Testing whether energies add for a Coulomb-plus-quadratic potential in five dimensions

(a) A particle in five dimensions has H = −∇² + V with V = r² − 16/r (ħ²/2m = 1). E₀ is its lowest energy with angular momentum ℓ = 1. Writing ψ = rYf(r), with Y a spherical harmonic, makes f a radial function in 7 dimensions, with ∇²f = f″ + 6f′/r and weight r⁶. Let e₁ and e₂ be the corresponding energies with V replaced by V₁ = −16/r and by V₂ = r². Prove or refute the claim E₀ ≥ e₁ + e₂.
(b) As in (a), with V = 4r² − 16/r, V₁ = 4r² and V₂ = −16/r.

Bounds are rounded outwards (lower ones down, upper ones up). Percentages and bounds on e₁ + e₂ come from the rounded numbers as printed.

(a) Adding the two Hamiltonians counts the kinetic energy twice, so the claim is not automatic. For real W(r), integrating ‖f′ + Wf‖² by parts gives H = A†A + U, with A = d/dr + W and U = V + div W − W², where div W = W′ + 6W/r (it is enough to treat f that vanish near r = 0). As A†A ≥ 0, H ≥ inf U, and a number lies under U if the difference can be written with no negative term.

For V₁. With W = a, U = −a² + (6a − 16)/r, and inf U is largest near a = 2.67. For W = 8/3,
  div W = 16/r and W² = 64/9
  U = −64/9
so e₁ ≥ −64/9 > −7.12.

For V₂. With W = ar, U = (1 − a²)r² + 7a, and inf U is largest near a = 1.00. For W = r,
  div W = 7 and W² = r²
  U = 7
so e₂ ≥ 7.

For V. The state f = e^(−ar) has ⟨rⁿ⁺¹⟩/⟨rⁿ⟩ = (n + 7)/(2a), and kinetic energy a². So ⟨H⟩ = a² + 14/a² − 16a/3, which has a minimum near a = 3.13, and a = 3 gives E₀ ≤ 9 + 14/9 − 16 = −49/9 < −5.44.

So E₀ ≤ −5.44 < −0.12 ≤ e₁ + e₂, and the claim is false. Numerically (uncertified) e₁ ≈ −7.111, e₂ ≈ 7.000 and E₀ ≈ −5.518, so the sum is off by 56% of the kinetic energy (9.63).

(b) For V₁. With W = ar, U = (4 − a²)r² + 7a, and inf U is largest near a = 2.00. For W = 2r,
  div W = 14 and W² = 4r²
  U = 14
so e₁ ≥ 14.

For V₂. With W = a, U = −a² + (6a − 16)/r, and inf U is largest near a = 2.67. For W = 8/3,
  div W = 16/r and W² = 64/9
  U = −64/9
so e₂ ≥ −64/9 > −7.12.

For V. Take f = φ = r e^(−5r), so that f′/φ = 1/r − 5. Averaging over the normalized φ², ⟨rⁿ⁺¹⟩/⟨rⁿ⟩ = (n + 9)/10, so ⟨1/r²⟩ = 25/14, ⟨1/r⟩ = 5/4 and ⟨r²⟩ = 9/10. Then
  kinetic = ⟨25 − 10/r + 1/r²⟩ = 25 − 25/2 + 25/14 = 100/7
  potential = ⟨4r² − 16/r⟩ = 18/5 − 20 = −82/5
and E₀ ≤ 100/7 − 82/5 = −74/35 < −2.11.

So E₀ ≤ −2.11 < 6.88 ≤ e₁ + e₂, and the claim is false. Numerically (uncertified) e₁ ≈ 14.000, e₂ ≈ −7.111 and E₀ ≈ −2.192, so the sum is off by 67% of the kinetic energy (13.5).